From DQG towards DQG+T1+T2, one inequality at a time: BS⁻ at 2.9 Å, (10e, 8o)

The bond is stretched from 1.69 to 2.9 Å. H is the Coulomb Hamiltonian of 10 electrons in the 8 natural orbitals of a ¹A₁ CASSCF/cc-pVTZ solution, with 6 inner orbitals (4 a₁, 1 b₁, 1 b₂) kept full. This finite model is defined by its integrals in double precision, and its lower bounds say nothing about the continuum.

Orbitals (C2v labels; main atomic weights):
1 (a₁): S 3sσ
2 (a₁): B 2sσ
3 (b₁), 4 (b₂): S 3pπ
5 (a₁): σ; S 3p 67%, B 2p 28%
6 (a₁): σ*; B 2p 70%, S 3p 26%
7 (b₁), 8 (b₂): B 2pπ

The determinant Φ with occupations |22222000⟩ lies at −422.0183 hartree. E is H's lowest singlet eigenvalue, in millihartree (mEh) from there, and −E will be called the correlation energy. Starting from the DQG lower bound, how much does each short violated inequality of type T1 or T2 buy?

Energy bounds are rounded outwards (lower ones down, upper ones up). The gaps and percentages that follow come from the printed numbers.

⟨H⟩ is linear in the one- and two-electron density matrices (the moments), so its minimum under conditions that every state obeys is a lower bound, here certified in interval arithmetic. The minimizing moments are called the optimum. With annihilators a, occupations n = a†a and their total N, ⟨B†B⟩ ≥ 0 for any linear combination B of monomials aa (D), a†a† (Q) or a†a (G). For aaa (T1) or a†aa (T2), the three-electron terms cancel in ⟨B†B + BB†⟩ ≥ 0. The moments are spin-invariant, and obey the sum rules ⟨X(N − 10)⟩ = ⟨XS_z⟩ = 0 for X = 1 or a†a.

Full CI (328 ¹A₁ functions) gives a state Ψ with the leading weights |22222000⟩ 0.773, |22121110⟩ 0.033, |22211101⟩ 0.033, |22112011⟩ 0.025, |22220200⟩ 0.023, |20222002⟩ 0.012 and occupations 1.999, 1.918, 1.887, 1.887, 1.845, 0.167, 0.149, 0.149. Ψ proves E ≤ −124.89 and is numerically exact, so a lower bound's gap to that is its own slack. DQG gives E ≥ −140.09, a gap of 12% of the correlation energy, and DQG+T1+T2 gives E ≥ −128.24 (2.7%, in 3.5 s). Each step below finds a few monomials that expose a violation in the last optimum, imposes the condition on all their combinations (a small block of its matrix), and minimizes again. Progress is given as a share of the way from DQG to DQG+T1+T2. Moments are uncertified, and those of the DQG optimum include the occupations 1.999, 1.881, 1.844, 1.844, 1.810, 0.202, 0.210, 0.210.

Step 1. The optimum violates T2 on orbitals 2 [B 2sσ], 5 [σ] and 6 [σ*]. Take B₁ = n₂↑a₅↑, B₂ = n₂↓a₅↑ and B₃ = a†₂↓a₆↓a₂↑ (braces are anticommutators).
rounded mean of | Ψ | DQG
{B₁†, B₁} = n₂↑n₅↑ + n₂↑(1−n₅↑) = n₂↑ | 0.959 | 0.940
{B₂†, B₂} = n₂↓n₅↑ + n₂↓(1−n₅↑) | 0.959 | 0.940
{B₃†, B₃} = n₂↑(1−n₂↓)n₆↓ + (1−n₂↑)n₂↓(1−n₆↓) | 0.005 | 0.000
{B₁†, B₂} = n₂↑n₂↓n₅↑ + n₂↑n₂↓(1−n₅↑) = n₂↑n₂↓ | 0.955 | 0.935
{B₁†, B₃} = −a†₂↓a₆↓a₂↑a†₂↑a†₅↑a₂↑ = a†₂↓a†₅↑a₆↓a₂↑ | −0.001 | 0.008
{B₂†, B₃} = −a†₂↓a†₅↑a₂↓a†₂↓a₆↓a₂↑ = −a†₂↓a†₅↑a₆↓a₂↑ | 0.001 | −0.008
For B = B₁ − B₂ − B₃, the last column gives ⟨B†B + BB†⟩ = 0.940 + 0.940 + 0.000 − 2×0.935 − 2×0.008 − 2×0.008 = −0.022, against 0.017 in Ψ. Then E ≥ −139.59, up by 0.50, and 4.2% of the way.

Step 2. The optimum violates T1 on orbitals 2 [B 2sσ], 3 [S 3pπ] and 7, 8 [B 2pπ]. Take B₁ = a₈↑a₃↑a₂↓ and B₂ = a₈↑a₇↑a₂↓.
rounded mean of | Ψ | after step 1
{B₁†, B₁} = n₂↓n₃↑n₈↑ + (1−n₂↓)(1−n₃↑)(1−n₈↑) = 1 − n₂↓ − n₃↑ − n₈↑ + n₂↓n₃↑ + n₂↓n₈↑ + n₃↑n₈↑ | 0.047 | 0.062
{B₂†, B₂} = n₂↓n₇↑n₈↑ + (1−n₂↓)(1−n₇↑)(1−n₈↑) | 0.015 | 0.000
{B₁†, B₂} = [n₂↓n₈↑ − (1−n₂↓)(1−n₈↑)]a†₃↑a₇↑ = −(1 − n₂↓ − n₈↑)a†₃↑a₇↑ | 0.016 | 0.024
In the last column B₂ has a mean square of about zero, which by Cauchy–Schwarz leaves no room for such a cross term. For B = B₁ − 2B₂, ⟨B†B + BB†⟩ = 0.062 + 4×0.000 − 4×0.024 = −0.034, against 0.043 in Ψ. Then E ≥ −139.46, up by 0.13, and 5.3% of the way.

Step 3. The optimum violates T2 on orbitals 2 [B 2sσ], 4 [S 3pπ] and 8 [B 2pπ]. Take B₁ = a†₂↓a₄↑a₂↑ and B₂ = a†₈↓a₈↑a₄↑.
rounded mean of | Ψ | after step 2
{B₁†, B₁} = n₂↑(1−n₂↓)n₄↑ + (1−n₂↑)n₂↓(1−n₄↑) = n₂↓ − n₂↑n₂↓ + n₂↑n₄↑ − n₂↓n₄↑ | 0.004 | −0.002
{B₂†, B₂} = n₄↑n₈↑(1−n₈↓) + (1−n₄↑)(1−n₈↑)n₈↓ | 0.002 | −0.002
{B₁†, B₂} = −[n₄↑ + (1−n₄↑)]a†₂↑a†₈↓a₈↑a₂↓ = −a†₂↑a†₈↓a₈↑a₂↓ | 0.000 | −0.006
The last column's −0.002 for B₁ is already impossible, and the cross term makes it worse. For B = B₁ + B₂, ⟨B†B + BB†⟩ = −0.002 − 0.002 − 2×0.006 = −0.016, against 0.006 in Ψ. Then E ≥ −139.39, up by 0.07, and 5.9% of the way.

Step 4. The optimum violates T2 on orbitals 3 [S 3pπ] and 7, 8 [B 2pπ]. Take B₁ = a†₇↓a₈↑a₃↑ and B₂ = a†₈↓a₇↑a₃↑.
rounded mean of | Ψ | after step 3
{B₁†, B₁} = n₃↑(1−n₇↓)n₈↑ + (1−n₃↑)n₇↓(1−n₈↑) = n₇↓ − n₃↑n₇↓ + n₃↑n₈↑ − n₇↓n₈↑ | 0.065 | 0.068
{B₂†, B₂} = n₃↑n₇↑(1−n₈↓) + (1−n₃↑)(1−n₇↑)n₈↓ | 0.017 | −0.001
{B₁†, B₂} = −[n₃↑ + (1−n₃↑)]a†₈↑a†₈↓a₇↓a₇↑ = −a†₈↑a†₈↓a₇↓a₇↑ | −0.016 | −0.020
The last column's −0.001 for B₂ is already impossible, and the cross term makes it worse. For B = B₁ + 3B₂, ⟨B†B + BB†⟩ = 0.068 − 9×0.001 − 6×0.020 = −0.061, against 0.122 in Ψ. Then E ≥ −139.38, up by 0.01, and 6.0% of the way.

Step 5. The optimum violates T2 on orbitals 2 [B 2sσ] and 7 [B 2pπ]. Take B₁ = n₂↑a₇↑, B₂ = n₂↓a₇↑ and B₃ = a†₂↓a₇↓a₂↑.
rounded mean of | Ψ | after step 4
{B₁†, B₁} = n₂↑n₇↑ + n₂↑(1−n₇↑) = n₂↑ | 0.959 | 0.942
{B₂†, B₂} = n₂↓n₇↑ + n₂↓(1−n₇↑) | 0.959 | 0.942
{B₃†, B₃} = n₂↑(1−n₂↓)n₇↓ + (1−n₂↑)n₂↓(1−n₇↓) | 0.004 | 0.000
{B₁†, B₂} = n₂↑n₂↓n₇↑ + n₂↑n₂↓(1−n₇↑) = n₂↑n₂↓ | 0.955 | 0.934
{B₁†, B₃} = −a†₂↓a₇↓a₂↑a†₂↑a†₇↑a₂↑ = a†₂↓a†₇↑a₇↓a₂↑ | 0.000 | 0.008
{B₂†, B₃} = −a†₂↓a†₇↑a₂↓a†₂↓a₇↓a₂↑ = −a†₂↓a†₇↑a₇↓a₂↑ | 0.000 | −0.008
For B = B₁ − B₂ − 2B₃, the last column gives ⟨B†B + BB†⟩ = 0.942 + 0.942 + 4×0.000 − 2×0.934 − 4×0.008 − 4×0.008 = −0.048, against 0.024 in Ψ. Then E ≥ −139.30, up by 0.08, and 6.7% of the way.

Step 6. The optimum violates T1 on orbitals 2 [B 2sσ], 5 [σ] and 6 [σ*]. Take B₁ = a₆↑a₅↓a₅↑ and B₂ = a₆↑a₅↑a₂↓.
rounded mean of | Ψ | after step 5
{B₁†, B₁} = n₅↑n₅↓n₆↑ + (1−n₅↑)(1−n₅↓)(1−n₆↑) = 1 − n₅↑ − n₅↓ − n₆↑ + n₅↑n₅↓ + n₅↑n₆↑ + n₅↓n₆↑ | 0.0085 | 0.0094
{B₂†, B₂} = n₂↓n₅↑n₆↑ + (1−n₂↓)(1−n₅↑)(1−n₆↑) | 0.0054 | 0.0012
{B₁†, B₂} = −[n₅↑n₆↑ − (1−n₅↑)(1−n₆↑)]a†₅↓a₂↓ = (1 − n₅↑ − n₆↑)a†₅↓a₂↓ | 0.0014 | 0.0085
In the last column the cross term's size exceeds the Cauchy–Schwarz limit √(0.0094×0.0012) = 0.0034. For B = B₁ − B₂, ⟨B†B + BB†⟩ = 0.0094 + 0.0012 − 2×0.0085 = −0.0064, against 0.0111 in Ψ. Then E ≥ −139.26, up by 0.04, and 7.0% of the way.

Step 7. The optimum violates T1 on orbitals 2 [B 2sσ], 4 [S 3pπ] and 8 [B 2pπ]. Take B₁ = a₄↑a₂↓a₂↑ and B₂ = a₈↓a₈↑a₄↑.
rounded mean of | Ψ | after step 6
{B₁†, B₁} = n₂↑n₂↓n₄↑ + (1−n₂↑)(1−n₂↓)(1−n₄↑) = 1 − n₂↑ − n₂↓ − n₄↑ + n₂↑n₂↓ + n₂↑n₄↑ + n₂↓n₄↑ | 0.903 | 0.890
{B₂†, B₂} = n₄↑n₈↑n₈↓ + (1−n₄↑)(1−n₈↑)(1−n₈↓) | 0.018 | 0.014
{B₁†, B₂} = [n₄↑ + (1−n₄↑)]a†₂↑a†₂↓a₈↓a₈↑ = a†₂↑a†₂↓a₈↓a₈↑ | −0.113 | −0.124
In the last column the cross term's size exceeds the Cauchy–Schwarz limit √(0.890×0.014) = 0.112. For B = B₁ + 6B₂, ⟨B†B + BB†⟩ = 0.890 + 36×0.014 − 12×0.124 = −0.094, against 0.195 in Ψ. Then E ≥ −139.25, up by 0.01, and 7.1% of the way.

Step 8. The optimum violates T2 on orbitals 2 [B 2sσ], 3 [S 3pπ] and 7 [B 2pπ]. Take B₁ = a†₇↓a₃↑a₂↑ and B₂ = a†₂↓a₇↑a₃↑.
rounded mean of | Ψ | after step 7
{B₁†, B₁} = n₂↑n₃↑(1−n₇↓) + (1−n₂↑)(1−n₃↑)n₇↓ = n₇↓ + n₂↑n₃↑ − n₂↑n₇↓ − n₃↑n₇↓ | 0.865 | 0.862
{B₂†, B₂} = (1−n₂↓)n₃↑n₇↑ + n₂↓(1−n₃↑)(1−n₇↑) | 0.017 | 0.015
{B₁†, B₂} = [n₃↑ + (1−n₃↑)]a†₂↑a†₂↓a₇↓a₇↑ = a†₂↑a†₂↓a₇↓a₇↑ | −0.113 | −0.126
In the last column the cross term's size exceeds the Cauchy–Schwarz limit √(0.862×0.015) = 0.114. For B = B₁ + 6B₂, ⟨B†B + BB†⟩ = 0.862 + 36×0.015 − 12×0.126 = −0.110, against 0.121 in Ψ. Then E ≥ −139.24, up by 0.01, and 7.2% of the way.

Some later steps, taken in the same way:
step | type | the block's lowest eigenvalue | E ≥ | of the way | gap over −E
10 | T1 | −0.0057 | −139.02 | 9.0% | 11%
15 | T2 | −0.0038 | −138.69 | 12% | 11%
20 | T1 | −0.0038 | −138.24 | 16% | 11%
30 | T1 | −0.0021 | −137.35 | 23% | 10%
40 | T1 | −0.0011 | −137.14 | 25% | 9.8%

At step 10, withdrawing the block of step 1, 2, 3, 4, 5, 6, 7 or 8 would cost 0.62, under 0.01, 0.18, 0.01, 0.10, under 0.01, 0.01 or 0.01 mEh. After step 40, the whole matrices still have an eigenvalue of −0.019 in T1 and −0.029 in T2.